A conformal image of the disc, of degree 11 and with twofold symmetry

The region is the image of |z| < 1 under f = z + z³/3 + z⁵/5 + z⁷/7 + z⁹/9 + z¹¹/44. Bound the lowest eigenvalue λ of the continuum −∇² with a hard wall.

Bounds are rounded outwards (lower ones down, upper ones up). Gaps and percentages come from the printed bounds.

Here f′ = 1 + z² + z⁴ + z⁶ + z⁸ + z¹⁰/4. As (1 − z²)f′ = 1 − 3z¹⁰/4 − z¹²/4 has a positive real part, f is close-to-convex and so one-to-one (Kaplan). Pulled back to the disc, with z = r exp(iθ), the problem is −∇²ψ = λ|f′|²ψ. The area is π(1 + 1/3 + 1/5 + 1/7 + 1/9 + 1/176) ≤ 1.79299π, so with j = 2.4048255…, Faber–Krahn gives λ ≥ j²/1.79299 ≥ 3.225. The trial state 1 − r² gives λ ≤ 1/(1/6 + 1/60 + 1/210 + 1/504 + 1/990 + 1/27456) ≤ 5.233. The torsion function solves −∇²w₁ = |f′|² term by term:

source | term of w₁ | ∫source×w₁/π
1 | (1 − r²)/4 | 0.161527
r⁴ | (1 − r⁶)/36 | 0.029542
r⁸ | (1 − r¹⁰)/100 | 0.012426
r¹² | (1 − r¹⁴)/196 | 0.006874
r¹⁶ | (1 − r¹⁸)/324 | 0.004374
r²⁰/16 | (1 − r²²)/7744 | 0.000189
2r² × cos 2θ | (r² − r⁴)/6 × cos 2θ | 0.024588
2r⁶ × cos 2θ | (r² − r⁸)/30 × cos 2θ | 0.010572
2r¹⁰ × cos 2θ | (r² − r¹²)/70 × cos 2θ | 0.005923
2r¹⁴ × cos 2θ | (r² − r¹⁶)/126 × cos 2θ | 0.003801
r¹⁸/2 × cos 2θ | (r² − r²⁰)/792 × cos 2θ | 0.000663
2r⁴ × cos 4θ | (r⁴ − r⁶)/10 × cos 4θ | 0.006420
2r⁸ × cos 4θ | (r⁴ − r¹⁰)/42 × cos 4θ | 0.003583
2r¹² × cos 4θ | (r⁴ − r¹⁴)/90 × cos 4θ | 0.002292
r¹⁶/2 × cos 4θ | (r⁴ − r¹⁸)/616 × cos 4θ | 0.000399
2r⁶ × cos 6θ | (r⁶ − r⁸)/14 × cos 6θ | 0.002204
2r¹⁰ × cos 6θ | (r⁶ − r¹²)/54 × cos 6θ | 0.001398
r¹⁴/2 × cos 6θ | (r⁶ − r¹⁶)/440 × cos 6θ | 0.000242
2r⁸ × cos 8θ | (r⁸ − r¹⁰)/18 × cos 8θ | 0.000723
r¹²/2 × cos 8θ | (r⁸ − r¹⁴)/264 × cos 8θ | 0.000124
r¹⁰/2 × cos 10θ | (r¹⁰ − r¹²)/88 × cos 10θ | 0.000022

The last column adds up to m₁ ≤ 0.27789. The disc with the same torsional rigidity πm₁ has a lower level (Kohler-Jobin), so λ ≥ j²/√(8m₁) ≥ 3.8786. Iterate −∇²wₙ₊₁ = |f′|²wₙ exactly, with mₙ = ∫|f′|²wₙ/π and m₀ = area/π. Then wₙ has the energy m₂ₙ₋₁/m₂ₙ, an upper bound, and the variance m₂ₙ₋₂/m₂ₙ − (m₂ₙ₋₁/m₂ₙ)². From below, Payne–Rayner's (∫ψ)² ≥ (4π/λ)∫ψ² gives λ²ⁿ⁺¹ ≥ 4/m₂ₙ, and Temple can use λ₂ ≥ 6.45, twice Faber–Krahn's bound (Krahn–Szegő).

n | m₂ₙ₋₁ | m₂ₙ | variance | Payne–Rayner | Temple | upper | Temple's gap/upper | time so far
1 | 0.2778856 | 0.05691724 | 7.66 | 4.1267 | no bound | 4.883 | – | 6 ms
2 | 0.01205814 | 0.002575564 | 0.18 | 4.3474 | 4.579 | 4.68175 | 2.2% | 40 ms
3 | 0.0005516477 | 0.0001182821 | 0.0234 | 4.4362 | 4.650 | 4.664 | 0.30% | 0.1 s

The best mixtures of the first two, three and four iterates put λ in [4.604, 4.670], [4.6577, 4.6604] and [4.660207, 4.660221]. Against the last upper bound, Faber–Krahn is 31% too low, and Kohler-Jobin 17%.